Frustrating spins 1/2 on a centred cube

All 9 sites have spin s = 1/2. H = Σ J Sᵢ·Sⱼ over 20 bonds:
J = 2 on 1–2, 1–4, 1–6, 1–9, 3–8, 5–8, 7–8, 8–9
J = −1 on 2–3, 2–7, 3–4, 4–5, 5–6, 6–7
J = x on 2–9, 3–9, 4–9, 5–9, 6–9, 7–9
As x rises from 0, bound the first point x* at which the ground state's total spin changes.

Bounds are rounded outwards (lower ones down, upper ones up), and the intercepts and slopes of the states' lines are rounded up. Percentages come from the printed bounds.

Write H = A + xB. For x ≤ 0, Lieb–Mattis applies to the sublattices {1,8} and {2…7,9}, of spins 2×1/2 = 1 and 7×1/2 = 7/2, so S = 5/2. Let E be the lowest energy with S = 5/2, and F that of the other 4 sectors. Certified diagonalization (<0.1 s) gives, at x = 0:
S | multiplets | energy ≥ | slope ⟨B⟩ ≤
1/2 | 42 | −4.581 | 0.349
3/2 | 48 | −5.717 | 0.891
5/2 | 27 | −7.245 | 1.429
7/2 | 8 | −2.803 | 1.345
9/2 | 1 | 2.499 | 1.501

Split B into solvable pieces, with S(…) summing spins:
  S₉·S(2…7) ≥ −(1/2)×(3 + 1) = −2
So B ≥ −2. By Weyl, F ≥ −5.717 − 2x while E's state at x = 0 gives E ≤ −7.244 + 1.429x, so x* ≥ 1.527/3.429 ≥ 0.445.

E and F are concave, so they lie above their chords and below their states' lines ⟨A⟩ + x⟨B⟩. The spin holds while one of E's lines is under F's chords, and has changed once one of F's lines is under E's chords. A coarse scan first finds the spin changed at x = 1, so start there.
x = 1: E ≥ −5.894 with line −7.023 + 1.131x, and F ≥ −7.247 (S = 3/2) with line −5.317 − 1.929x.
  −7.244 + 1.429x minus F's chord is −1.527 at 0 and 1.432 at 1, so x* ≥ 1×1.527/2.959 ≥ 0.516.
  −5.317 − 1.929x minus E's chord is 1.928 at 0 and −1.352 at 1, so x* ≤ 1×1.928/3.28 ≤ 0.588.
x = 0.55: E ≥ −6.472 with line −7.225 + 1.371x, and F ≥ −6.381 (S = 3/2) with line −5.324 − 1.92x.
  [0, 0.55] is safe: at worst, at 0.55, −6.470 < −6.381.
  −7.225 + 1.371x minus F's chord is −0.08995 at 0.55 and 1.393 at 1, so x* ≥ 0.55 + 0.45×0.08995/1.48295 ≥ 0.5772.
  −5.324 − 1.92x minus E's chord is 0.092 at 0.55 and −1.35 at 1, so x* ≤ 0.55 + 0.45×0.092/1.442 ≤ 0.5788.

So 0.5772 ≤ x* ≤ 0.5788. The width is 0.28% of the lower end, and Weyl's bound reached 77% of that end. To first order in x, S = 1/2 would cross at (−4.581 + 7.245)/(1.429 − 0.349) ≈ 2.47. Classical spins start to cant near 0.500. Further diagonalization finds a ground state with S = 3/2 at x = 0.58, 1, 1.5, 2, 3, 5 and 10.